A Landau-level droplet of four spin-polarized fermions at L = 18 with V₁, V₃ and V₅ repulsion: bounds from smaller clusters

Four spin-polarized fermions in the plane are restricted to one Landau level, with orbitals of angular momentum 0, 1, 2, … and total angular momentum L = 18, which leaves 34 states. A pair of relative angular momentum m (odd) has the energy V_m = 1 at m = 1, 0.5 at m = 3, 0.25 at m = 5 and 0 beyond. Bound the least interaction energy E.

Bounds are rounded outwards (lower ones down, upper ones up). Gaps come from the printed numbers.

The energy is Σ V_m n_m, where n_m ≥ 0 is the mean number of pairs with that m, so conditions on the n_m bound it from below. The m of the 6 pairs sum to 4/2 times the part of L that isn't in the centre of mass, so Σ m n_m ≤ 4·18/2 = 36, a mean m ≤ 6. The optimum, on the convex hull of V_m, is n₃ = 1.5 and n₇ = 4.5, with V₃ = 0.5 and V₇ = 0, so E ≥ 1.5·0.5 + 4.5·0 → 0.75.

The guiding-centre structure factor at wave number √x is a mean square. Averaged over directions, that says S(x) = 2 exp(x/2) + Σ n_m L_m(x) ≥ 0, with Laguerre's L_m. With the first term rounded up, that optimum has S(0.6) ≈ 2.7 + 1.5·(−0.296) + 4.5·(−0.504) ≈ −0.01. Imposing it at 19 points up to x = 5 moves the optimum to n₁ ≈ 0.0215, n₃ ≈ 1.47 and n₇ ≈ 4.51, and gains almost nothing.

Clusters give another bound. Let e_k(M) be the least energy of k particles with angular momentum M. Any k of the four have the same energy per pair as the whole, and a mean internal M ≤ 18(k − 1)/3, so the lower convex hull of e_k over all M ≤ 18 bounds that energy. Only M near the mean are listed, but the hull also takes in the others, bounded by diagonalization or by the hull for k − 1.
k = 3, mean M ≤ 12: for M = 7 to 17, e₃ ≥ 1.6289, 1.3359, 0.9606, 0.9606, 0.812, 0.4657, 0.4657, 0.4657, 0.1751, 0.1751, 0.1751. The hull rests on M = 12, so E ≥ (6/3)·0.4657 ≥ 0.93.

From above, the best single configuration, in the orbitals 3, 4, 5, 6, has n₁, n₃, …, n₁₅ ≈ 0.88, 1.05, 1.08, 1.34, 1.19, 0.45, 0, 0 and, from all its unrounded n_m, E ≤ 1.69. Diagonalization gives 0.19, 1.64, 1.50, 1.17, 0.86, 0.51, 0.13, 0.01 and E ≤ 1.38.
bound | largest matrix | E ≥ | gap/1.38 | time
pairs | 1 | 0.75 | 46% | –
pairs and S(x) | 1 | 0.75 | 46% | 2 ms
k = 3 | 24 | 0.93 | 33% | 10 ms

For L = 15 to 20, the best of these methods, rerun at each L, put E in [1.59, 2.09], [1.37, 1.97], [1.15, 1.68], [0.93, 1.38], [0.80, 1.38], [0.67, 1.30].